Inner projections for Hooke's atom

Two electrons in ℝ³ have H = ½(p₁² + p₂² + r₁² + r₂²) + V in oscillator units, with V = 1/r at distance r. In atomic units that is ω = 1. E is the second level with relative angular momentum 2 (a singlet) and an unexcited centre of mass.

Bounds are rounded outwards (lower ones down, upper ones up). Gaps come from the printed numbers.

Write the state as f(r) times the free r² exp(−r²/4). On f, H = 5 + K + V, and means ⟨…⟩ have the weight r⁶ exp(−r²/2). Here Krᵏ = k rᵏ − k(k + 5) rᵏ⁻², so Kr = −6/r + r and Kr² = −14 + 2r². Its levels are 0, 2, 4, 6, … ⟨Krᵏ⟩ = 0 and ⟨r⟩ = μ = (16/5)√(2/π) ≈ 2.553231 give ⟨r⁻¹⟩ = (1/6)μ, ⟨r²⟩ = 7, ⟨r³⟩ = 8μ, ⟨r⁴⟩ = 63 and ⟨r⁵⟩ = 80μ.

Schwarz's inequality gives V ≥ |g⟩⟨g|/⟨g²/V⟩ for any g. Choosing g = (K − ε)f makes this weaker repulsion solvable: it lifts as many of K's levels above ε as the quadratic form G = ⟨fg⟩ + ⟨g²/V⟩ has negative directions. Try f = 1 − (1/7)r², with Kf = 2 − (2/7)r² and 1/V = r:
⟨f²⟩ = ⟨1 − (2/7)r² + (1/49)r⁴⟩ = 1 − 2 + 9/7 = 2/7
⟨rf²⟩ = ⟨r − (2/7)r³ + (1/49)r⁵⟩ = μ − (16/7)μ + (80/49)μ = (17/49)μ.
So G ≈ 0.88581(ε − 2)² − 0.28571(ε − 2), negative from 2.000 to 2.323. Hence E − 5 ≥ 2.322.

At ε = 2.385, one of two levels must be lifted:
f = 1 + 0.39r − 0.279r²
g = −2.34/r + 1.521 − 0.54015r + 0.107415r²
⟨fg⟩ ≈ ⟨−2.34/r + 0.6084 + 0.7059r − 0.5276025r² + 0.1925937r³ − 0.02996879r⁴⟩ ≈ −0.23240
⟨g²/V⟩ ≈ ⟨5.4756/r − 7.11828 + 4.841343r − 2.145839r² + 0.6185185r³ − 0.1160404r⁴ + 0.01153798r⁵⟩ ≈ 0.23194.
G ≈ −0.00046 < 0, so E − 5 ≥ 2.385. Bazley's projection on 2, 3, 4, 8 and 16 of K's eigenfunctions gives 2.347, 2.376, 2.3842, 2.38926 and 2.38999.

Building f from the first n of 1, r, r², …, with Rayleigh–Ritz in the same, encloses E − 5. Gaps are relative to V's shift of this level, about 0.390.
n | lower | upper | gap | time
3 | 2.3857 | 2.3906 | 1.3% | 10 ms
4 | 2.390083 | 2.390113 | 0.0077% | 10 ms
6 | 2.390110387 | 2.390110405 | 4.6×10⁻⁶% | 20 ms
So 7.390110387 ≤ E ≤ 7.390110405.